The scattering parameter of the finite-range potential (2 − 3r)² in two dimensions, |m| = 1, bounded by its Born series

In the continuum in two dimensions, H = −∇² + g v(r) (ħ = 1, mass ½), with v(r) = (2 − 3r)² for r < 1 and v = 0 beyond. At zero energy and |m| = 1 the radial function R approaches r − a/r. How tightly do N Born terms confine a at g = −9.2 and g = 50, and what changes with |m| = 2?

Bounds are rounded outwards (lower ones down, upper ones up), as is the limit on the eigenvalues x, but coefficients in formulas go to the nearest. Percentages, except shares of μ, come from the printed numbers.

Expand R/r = Σ(−g)ⁿfₙ from the free solution f₀ = 1. Later orders are bounded and solve −fₙ₊₁″ − 3fₙ₊₁′/r = v fₙ with fₙ₊₁′(1) = −2fₙ₊₁(1). Then a = m₀g − m₁g² + m₂g³ − …, with mₙ = fₙ₊₁(1).

v f₀ = 4 − 12r + 9r²
f₁ = 1/8 − r²/2 + 4r³/5 − 3r⁴/8
m₀ = 1/20 = 0.05
v f₁ = 1/2 − 3r/2 − 7r²/8 + 46r³/5 − 78r⁴/5 + 117r⁵/10 − 27r⁶/8
f₂ = 233/22400 − r²/16 + r³/10 + 7r⁴/192 − 46r⁵/175 + 13r⁶/40 − 13r⁷/70 + 27r⁸/640
m₁ = 1/336 ≈ 0.002976190
v f₂ = 233/5600 − 699r/5600 − 3503r²/22400 + 23r³/20 − 97r⁴/60 − 1649r⁵/2800 + 53563r⁶/11200 − 2453r⁷/350 + 5961r⁸/1120 − 2439r⁹/1120 + 243r¹⁰/640
f₃ = 92923/124185600 − 233r²/44800 + 233r³/28000 + 3503r⁴/537600 − 23r⁵/700 + 97r⁶/2880 + 1649r⁷/176400 − 53563r⁸/896000 + 223r⁹/3150 − 1987r¹⁰/44800 + 2439r¹¹/160160 − 81r¹²/35840
m₂ = 19/102375 ≈ 0.0001855922
m₃ ≈ 0.00001181887, m₄ ≈ 7.598886×10⁻⁷, m₅ ≈ 4.906789×10⁻⁸, m₆ ≈ 3.174558×10⁻⁹

These are moments of a positive measure μ on the eigenvalues x of the Birman–Schwinger kernel K = √v (−∇²)⁻¹ √v, and a = ∫ g dμ/(1 + gx). Here Tr K = 1/8 = 0.125 and Tr K² = 29/5600 ≈ 0.0051786, which exceeds each x², so 0 < x < 1/13.8. For g > −13.8, Jensen's inequality for dμ shows that (g/20)/(1 + 5g/84) is below a for repulsion and above it for attraction. For x dμ it gives a ≤ g/20 − (g²/336)/(1 + 304g/4875). For (1 − 13.8x)dμ, whose mean is (m₁ − 13.8m₂)/(m₀ − 13.8m₁) = 1133/24375, it gives a ≥ (40625g/1631392)/(1 + 1133g/24375) + 0.0250980g/(1 + 5g/69). With m₀m₂ − m₁² = 43/101920000, m₀m₃ − m₁m₂ ≈ 3.8586×10⁻⁸ and m₁m₃ − m₂² ≈ 7.3076×10⁻¹⁰, the two-point Gauss rule sharpens the first formula to (g/20 + 0.00159670g²)/(1 + 0.0914578g + 0.00173207g²). Decimals are shown rounded, while these formulas, the Born sums and the bounds use unrounded ones. The tables use such rules for N moments, fixing nodes at the ends of the range as needed (Radau, Lobatto), and gaps are relative to a as found by direct integration.

At g = −9.2 the sector has no bound state, since 9.2 < 13.8:
N | Born sum | lower | upper | gap
1 | −0.4600 | −1.38 | −0.46 | 86%
2 | −0.7119 | −1.22 | −1.016 | 19%
3 | −0.8564 | −1.093 | −1.050 | 4.0%
4 | −0.9411 | −1.076 | −1.06443 | 1.1%
5 | −0.9912 | −1.06530 | −1.064736 | 0.053%
6 | −1.021 | −1.064782 | −1.06475271 | 0.0028%
Direct integration (uncertified) gives −1.06475325, so the four-term sum misses by 12% and the Gauss rule by 0.030%.

At g = 50 the series diverges, its radius being below m₀/m₁ ≈ 16.80:
N | Born sum | lower | upper | gap
1 | 2.500 | 0.540 | 2.50 | 299%
2 | −4.940 | 0.628 | 0.891 | 40%
3 | 18.26 | 0.646 | 0.694 | 7.3%
4 | −55.61 | 0.6555 | 0.672 | 2.5%
5 | 181.9 | 0.65582 | 0.65683 | 0.15%
6 | −584.8 | 0.656558 | 0.65675 | 0.029%
7 | 1895 | 0.656566 | 0.6565888 | 0.0035%
Direct integration (uncertified) gives 0.6565844, so the upper bound has 93% of the slack at N = 4. The hard sphere's a ≤ 1 beats the upper bound up to N = 1.

With |m| = 2, R approaches r² − a/r², R/r² = Σ(−g)ⁿfₙ, f₀ = 1 and −fₙ₊₁″ − 5fₙ₊₁′/r = v fₙ with fₙ₊₁′(1) = −4fₙ₊₁(1):
v f₀ = 4 − 12r + 9r²
f₁ = 1/16 − r²/3 + 4r³/7 − 9r⁴/32
m₀ = 13/672 ≈ 0.01934524
v f₁ = 1/4 − 3r/4 − 37r²/48 + 44r³/7 − 615r⁴/56 + 477r⁵/56 − 81r⁶/32
f₂ = 1789/752640 − r²/48 + r³/28 + 37r⁴/1536 − 44r⁵/315 + 41r⁶/224 − 477r⁷/4312 + 27r⁸/1024
m₁ = 79/177408 ≈ 0.0004453012
m₂ ≈ 0.00001044910, m₃ ≈ 2.470149×10⁻⁷
Now Tr K = 1/16 = 0.0625 and Tr K² = 319/376320 ≈ 0.00084768, so 0 < x < 1/34. For g > −34, 0.0154574g/(1 + 0.0214107g) + 0.00388781g/(1 + g/34) ≤ a ≤ 13g/672 − (79g²/177408)/(1 + 0.0234652g). At g = −9.2 that is −0.226129 ≤ a ≤ −0.226043, around the integrated −0.2260675, a gap of 0.038% instead of 4.0%. The Gauss rule (13g/672 + 0.000186089g²)/(1 + 0.0326380g + 0.000211144g²) gives a ≤ −0.2260664. Numerically, the largest x is 1/41.86 instead of 1/15.43, and its share of μ 92% instead of 86%.